Anticommuting sets for five Pauli strings on three qubits

Each site has a spin ½ with Pauli matrices X, Y, Z, and a string is a product of these. Enclose the lowest eigenvalue E₀ of
  (a) H = 3Z₂ + X₁X₃ − 4X₂Z₃ + Z₂Y₃ − X₁Z₂Z₃
  (b) H = −4Z₂ + 3X₁X₃ − 3X₂Z₃ + Z₂Y₃ − 2X₁Z₂Z₃
  (c) H = Z₂ + 2X₁X₃ − X₂Z₃ − 2Z₂Y₃ + 2X₁Z₂Z₃

Bounds are rounded outwards (lower ones down, upper ones up). Percentages come from the rounded numbers as printed.

(a) Giving each term its own lowest eigenvalue, E₀ ≥ −10. These terms anticommute:
  Z₂ with X₂Z₃
  X₁X₃ with X₂Z₃, Z₂Y₃, X₁Z₂Z₃
  X₂Z₃ with X₁Z₂Z₃
  Z₂Y₃ with X₁Z₂Z₃
A sum Σ aP of mutually anticommuting strings squares to Σ a², so it is at least −√(Σ a²). Splitting the terms into such groups,
  3Z₂ − 4X₂Z₃ ≥ −√(9 + 16) = −5
  X₁X₃ − X₁Z₂Z₃ + Z₂Y₃ ≥ −√(1 + 1 + 1) = −√3
and E₀ ≥ −5 − √3 ≥ −6.7321.

Putting a = ⟨P⟩ gives Σ⟨P⟩² ≤ 1 on any such set. These inequalities can be added with weights, even where the sets overlap. The weighted sets
  7 × {Z₂, X₂Z₃}
  1 × {X₁X₃, X₂Z₃, X₁Z₂Z₃}
  2 × {X₁X₃, Z₂Y₃, X₁Z₂Z₃}
add up to 7⟨Z₂⟩² + 3⟨X₁X₃⟩² + 8⟨X₂Z₃⟩² + 2⟨Z₂Y₃⟩² + 3⟨X₁Z₂Z₃⟩² ≤ 10. By Cauchy–Schwarz, with each squared coupling divided by its coefficient in that sum,
  ⟨H⟩² ≤ 10·(9/7 + 1/3 + 16/8 + 1/2 + 1/3) = 935/21,
so E₀ ≥ −6.6727.

For an upper bound, take the state (unnormalized, with Z = 1 on ↑):
  (1 − 3i)|↑↑↑⟩ − 3|↑↑↓⟩ + (3 − 6i)|↑↓↑⟩ + 7|↑↓↓⟩ + (−2 + i)|↓↑↑⟩ + i|↓↑↓⟩ + (−5 + 3i)|↓↓↑⟩ − i|↓↓↓⟩ on sites 1, 2 and 3, with ⟨Z₂⟩ = −52/77, ⟨X₁X₃⟩ = −26/77, ⟨X₂Z₃⟩ = 8/11, ⟨Z₂Y₃⟩ = −58/77, ⟨X₁Z₂Z₃⟩ = 4/11
This gives ⟨H⟩ = 3·(−52/77) − 26/77 − 4·(8/11) − 58/77 − 4/11 = −492/77 ≤ −6.3896.

Hence −6.6727 ≤ E₀ ≤ −6.3896, a gap of 4.4% of the trial energy's depth below the spectrum's mean (at 0). Numerically (uncertified) E₀ ≈ −6.4121, so the lower bound has 92% of the slack.

(b) Term by term, E₀ ≥ −13. Grouping the terms,
  −4Z₂ − 3X₂Z₃ ≥ −√(16 + 9) = −5
  3X₁X₃ − 2X₁Z₂Z₃ + Z₂Y₃ ≥ −√(9 + 4 + 1) = −√14
and E₀ ≥ −5 − √14 ≥ −8.7417.

The weighted sets
  2 × {Z₂, X₂Z₃}
  1 × {X₁X₃, X₂Z₃, X₁Z₂Z₃}
  1 × {X₁X₃, Z₂Y₃, X₁Z₂Z₃}
add up to 2⟨Z₂⟩² + 2⟨X₁X₃⟩² + 3⟨X₂Z₃⟩² + ⟨Z₂Y₃⟩² + 2⟨X₁Z₂Z₃⟩² ≤ 4. By Cauchy–Schwarz,
  ⟨H⟩² ≤ 4·(16/2 + 9/2 + 9/3 + 1 + 4/2) = 74,
so E₀ ≥ −√74 ≥ −8.6024.

For an upper bound, start from the uniform mixture with Z₂ = 1, X₁X₃ = −1. With c = cos θ and s = sin θ, U = exp(iθG/2) has U†PU = cP + i·sPG if P anticommutes with G. Apply U in turn for
  G = Y₂Z₃, c₁ = 12/13, s₁ = −5/13
  G = Z₂Y₃, c₂ = 4/5, s₂ = −3/5
  G = X₁Z₂Z₃, c₃ = 40/41, s₃ = −9/41
Only products of the fixed strings have nonzero means in the starting state, so ⟨Z₂⟩ = c₁ = 12/13, ⟨X₁X₃⟩ = −c₁c₂c₃ = −384/533, ⟨X₂Z₃⟩ = −s₁c₃ = 200/533, ⟨Z₂Y₃⟩ = c₁c₂s₃ = −432/2665, ⟨X₁Z₂Z₃⟩ = −c₁s₂ = 36/65. This gives ⟨H⟩ = −4·(12/13) + 3·(−384/533) − 3·(200/533) − 432/2665 − 2·(36/65) ≤ −8.2491.

Hence −8.6024 ≤ E₀ ≤ −8.2491, a gap of 4.3% of the trial energy's depth below the spectrum's mean (at 0). Numerically E₀ ≈ −8.3384, so the lower bound has 75% of the slack.

(c) Term by term, E₀ ≥ −8. Grouping the terms,
  Z₂ − X₂Z₃ ≥ −√(1 + 1) = −√2
  2X₁X₃ + 2X₁Z₂Z₃ − 2Z₂Y₃ ≥ −√(4 + 4 + 4) = −2√3
and E₀ ≥ −√2 − 2√3 ≥ −4.8784.

The weighted sets
  3 × {Z₂, X₂Z₃}
  1 × {X₁X₃, X₂Z₃, X₁Z₂Z₃}
  8 × {X₁X₃, Z₂Y₃, X₁Z₂Z₃}
add up to 3⟨Z₂⟩² + 9⟨X₁X₃⟩² + 4⟨X₂Z₃⟩² + 8⟨Z₂Y₃⟩² + 9⟨X₁Z₂Z₃⟩² ≤ 12. By Cauchy–Schwarz,
  ⟨H⟩² ≤ 12·(1/3 + 4/9 + 1/4 + 4/8 + 4/9) = 71/3,
so E₀ ≥ −4.8649.

For an upper bound, take these blocks side by side:
  |↑⟩ − |↓⟩ on site 1, with ⟨X₁⟩ = −1
  i|↑↑⟩ − |↑↓⟩ + (2 + 2i)|↓↑⟩ + 5|↓↓⟩ on sites 2 and 3, with ⟨Z₂⟩ = −31/35, ⟨X₃⟩ = 4/7, ⟨X₂Z₃⟩ = 2/5, ⟨Z₂Y₃⟩ = 22/35, ⟨Z₂Z₃⟩ = 17/35
A term's mean is the product of its parts' means in the blocks. This gives ⟨H⟩ = −31/35 + 2·(−1)·(4/7) − 2/5 − 2·(22/35) + 2·(−1)·(17/35) = −163/35 ≤ −4.6571.

Hence −4.8649 ≤ E₀ ≤ −4.6571, a gap of 4.5% of the trial energy's depth below the spectrum's mean (at 0). Numerically E₀ ≈ −4.6904, so the lower bound has 84% of the slack.